Certified correlations of the spin-½ Heisenberg two-leg ladder with four-spin exchange

Each cell n ∈ ℤ has spins aₙ and bₙ of length ½ (ħ = 1), and

H = Σₙ [aₙ·aₙ₊₁ + bₙ·bₙ₊₁ + 0.25 aₙ·bₙ + 4 (aₙ·bₙ₊₁)(bₙ·aₙ₊₁)].

Bound the mean of O = aₙ·aₙ₊₁, averaged over n, in every ground state, and then other correlations.

Bounds are rounded outwards (lower ones down, upper ones up). Widths come from the printed bounds.

The spectrum of O runs from −0.75 to 0.25. A matrix-product state of bond dimension χ = 48 has energy at most U = −0.9652 per cell. A ground state of H is a trial state for H + tΣₙO, so if that operator's energy is at least L(t), then t⟨O⟩ ≥ L(t) − U.

For t = 2, that operator is the sum of the translates of

K = 1.5 a₁·a₂ + 1.5 a₂·a₃ + 0.5 b₁·b₂ + 0.5 b₂·b₃ + 0.02 a₁·b₁ + 0.21 a₂·b₂ + 0.02 a₃·b₃ + 2 (a₁·b₂)(b₁·a₂) + 2 (a₂·b₃)(b₂·a₃).

The sectors of K begin at −1.841 for total spin 0, −1.840 for 1, −1.489 for 2 and 1.3125 for 3. So ⟨O⟩ ≥ (−1.841 + 0.9652)/2 ≥ −0.438.

For t = −1, take

K = 0.5 b₁·b₂ + 0.5 b₂·b₃ − 0.15 a₁·b₁ + 0.55 a₂·b₂ − 0.15 a₃·b₃ + 2 (a₁·b₂)(b₁·a₂) + 2 (a₂·b₃)(b₂·a₃).

The sectors of K begin at −(9 + 2√1189)/80 ≈ −0.975 for total spin 0, −0.826 for 1, −0.969 for 2 and 0.5625 for 3. So ⟨O⟩ ≤ (−0.975 + 0.9652)/(−1) ≤ 0.010.

Averaged over translations, any state's density matrix on the consecutive sites b₁, a₂, b₂, a₃, b₃, a₄, b₄, a₅, b₅, a₆ (written b₁…a₆) has equal marginals on its first and last eight spins. Minimizing the energy over all such matrices, at round values of t picked with hindsight from the optimization below, gives:

t | L(t) | ⟨O⟩
−1 | −0.801 | ≤ −0.164
−0.5 | −0.877 | ≤ −0.176
−0.2 | −0.9410 | ≤ −0.121
0.2 | −1.0447 | ≥ −0.398
0.5 | −1.137 | ≥ −0.344
1 | −1.314 | ≥ −0.349

With t optimized for each side, and shown rounded, the interval closes as follows. Each row rests on separate certificates, which are not printed. Widths are fractions of the operator's spectral range.

best cluster tried of each length, by L(0) | L(0) | best t (lower, upper) | ⟨O⟩ | width | time
a₁…b₂ | −1.188 | 3.8, −1.55 | −0.731 to 0.186 | 92% | 0.2 s
a₁…a₃ | −1.188 | 2.34, −0.984 | −0.467 to 0.154 | 62% | 0.04 s
a₁…b₃ | −1.188 | 1.646, −1.251 | −0.418 to −0.055 | 36% | 0.05 s
a₁…a₄ | −1.039 | 1.1, −0.866 | −0.392 to −0.133 | 26% | 0.07 s
b₁…a₅ | −1.023 | 1.0, −0.806 | −0.383 to −0.148 | 24% | 0.1 s
a₁…a₅ | −0.994 | 0.66, −0.64 | −0.348 to −0.175 | 17% | 0.2 s
b₁…a₆ | −0.991 | 0.54, −0.60 | −0.342 to −0.177 | 17% | 0.8 s

Without any U, b₁…a₆ allows −0.468 to 0.25; with U = −0.503 (χ = 1), −0.468 to 0.232; with U = −0.676 (χ = 2), −0.467 to 0.099; with U = −0.863 (χ = 4), −0.431 to −0.064; with U = −0.95 (χ = 8), −0.363 to −0.155.

The same method bounds other means. The last two columns, from the density matrix that gives L(0) and from the trial state, are uncertified.

operator | spectral range | proved on b₁…a₆ | width | at L(0) | trial state
aₙ·aₙ₊₁ | 1 | −0.342 to −0.177 | 17% | −0.259 | −0.295
aₙ·bₙ | 1 | 0.058 to 0.249 | 19% | 0.201 | 0.145
(aₙ·bₙ₊₁)(bₙ·aₙ₊₁) | 0.75 | −0.155 to −0.076 | 11% | −0.130 | −0.103
bₙ·aₙ₊₁ | 1 | −0.330 to −0.035 | 30% | −0.185 | −0.155
bₙ·aₙ₊₂ | 1 | −0.181 to 0.047 | 23% | −0.070 | −0.041
aₙ·aₙ₊₂ | 1 | −0.134 to 0.070 | 20% | −0.045 | 0.008
bₙ·aₙ₊₃ | 1 | −0.076 to 0.153 | 23% | 0.094 | 0.059
aₙ·aₙ₊₃ | 1 | −0.047 to 0.160 | 21% | 0.075 | 0.041
bₙ·aₙ₊₄ | 1 | −0.215 to 0.072 | 29% | −0.070 | −0.046

These averages over n have consequences. The term 0.25 aₙ·bₙ has a positive mean energy, at least 0.014. The signs of ⟨bₙ·aₙ₊₂⟩, ⟨aₙ·aₙ₊₂⟩, ⟨bₙ·aₙ₊₃⟩, ⟨aₙ·aₙ₊₃⟩ and ⟨bₙ·aₙ₊₄⟩ stay open.